A donor off centre in a square quantum well

An electron between hard walls at z = 0 and 1 has H = ½p² − 1/r, with r measured from z = 0.125 on the axis, in effective atomic units. In the continuum, enclose E, the second level with L_z = 0, measured from ½π².

Bounds are rounded outwards (lower ones down, upper ones up), with the costs Δ rounded down, and θ and the lowest K up. Percentages come from the printed bounds, and the one after “at most” is rounded up.

With ρ the distance in the plane, 1/r ≤ 1/ρ gives the two-dimensional level n = 3/2, E ≥ −2/9.

Subband n is sin(nπz). The next six subbands, 2, 3, 4, 5, 6 and 7, cost 3, 8, 15, 24, 35 and 48 times ½π² more than the lowest, or at least Δ = 14.8, 39.4, 74, 118, 172 and 236. Hydrogen's ground state gives ⟨1/r⟩ ≤ √(2⟨K⟩) for the whole kinetic energy K. The ratio of that bound to K's excess over the threshold falls as K grows. So in the higher subbands it is greatest at their lowest K, about 19.8, where it's √39.6/14.8 ≤ θ = 0.43. So 0.57Δ is left after the attraction. Let V(ρ) be the elements of 1/r from the lowest subband, with V₁ the diagonal one. Keeping that subband alone, the planar well of depth V₁ bounds E from above. Completing a square with each higher subband's remaining cost gives the deeper well W = V₁ + ΣV²/(0.57Δ), which bounds it from below. The table shows three of the V. Its W sums five, unrounded, and charges the rest of the variance to the sixth Δ.
ρ | 1/ρ | V₁ | V to 2 | V to 3 | V to 4 | variance of 1/r | W | 0.96/ρ + 0.011
0.04 | 25.0 | 3.92 | 2.7 | 1.9 | 1.3 | 15 | 5.02 | 24.0
0.08 | 12.5 | 3.42 | 1.9 | 1.1 | 0.58 | 5.4 | 3.93 | 12.0
0.1 | 10.0 | 3.25 | 1.7 | 0.82 | 0.39 | 3.7 | 3.62 | 9.61
0.3 | 3.33 | 2.17 | 0.57 | 0.070 | 0.0045 | 0.33 | 2.20 | 3.21
0.5 | 2.00 | 1.60 | 0.24 | −0.0098 | −0.0013 | 0.059 | 1.60 | 1.93
1 | 1.00 | 0.928 | 0.051 | −0.0098 | 0.0017 | 0.0027 | 0.928 | 0.971
2 | 0.500 | 0.490 | 0.0078 | −0.0020 | 5.0e-4 | 6.6e-5 | 0.490 | 0.491
3 | 0.333 | 0.330 | 0.0024 | −6.5e-4 | 1.8e-4 | 6.3e-6 | 0.330 | 0.331
6 | 0.167 | 0.166 | 3.1e-4 | −8.6e-5 | 2.4e-5 | 1.0e-7 | 0.166 | 0.171
10 | 0.100 | 0.0999 | 6.7e-5 | −1.9e-5 | 5.3e-6 | 4.9e-9 | 0.0999 | 0.107
The last column is proved to exceed W, so E ≥ −0.011 − 0.96²/(2·1.5²) ≥ −0.216. The mean squared separation along z is 1·(43/192 − 0.5/π²) ≈ 0.173298, so far out V₁ ≈ 1/ρ − 0.0866/ρ³.

Fine staircases put V₁'s level between −0.15825 and −0.15793, so E ≤ −0.15793. All the V² add up to the variance of 1/r in the lowest subband, so W's sum can stop after a few terms, with the remainder charged to the next Δ:
terms | next Δ | lower | gap/binding | seconds
0 | 14.8 | −0.16094 | 1.9% | 0.8
1 | 39.4 | −0.16037 | 1.5% | 0.8
2 | 74 | −0.16028 | 1.5% | 0.7
3 | 118 | −0.16026 | 1.5% | 0.7
5 | 236 | −0.16024 | 1.5% | 0.7
So one subband misses at most 1.5% of the binding energy, which is taken at the upper bound. The staircases' own error is 14% of the last gap.

The one-subband state has ⟨ρ⟩ ≈ 4.84 and ⟨V₁⟩ ≈ 0.285, and ⟨V²⟩/Δ is 0.015/14.8 ≈ 0.0010 for 2, 0.0033/39.4 ≈ 8.4e-5 for 3, 0.0014/74 ≈ 1.9e-5 for 4, 4.9e-4/118 ≈ 4.2e-6 for 5 and 1.3e-4/172 ≈ 7.6e-7 for 6 (uncertified).

Scaling the whole geometry, with each E measured from its own subband:
width | θ | lower | upper | gap/binding
0.3 | 0.13 | −0.189464 | −0.189103 | 0.19%
0.6 | 0.26 | −0.173523 | −0.172597 | 0.54%
0.8 | 0.35 | −0.16610 | −0.16458 | 0.92%
1 | 0.43 | −0.16024 | −0.15793 | 1.5%
1.2 | 0.52 | −0.15575 | −0.15224 | 2.3%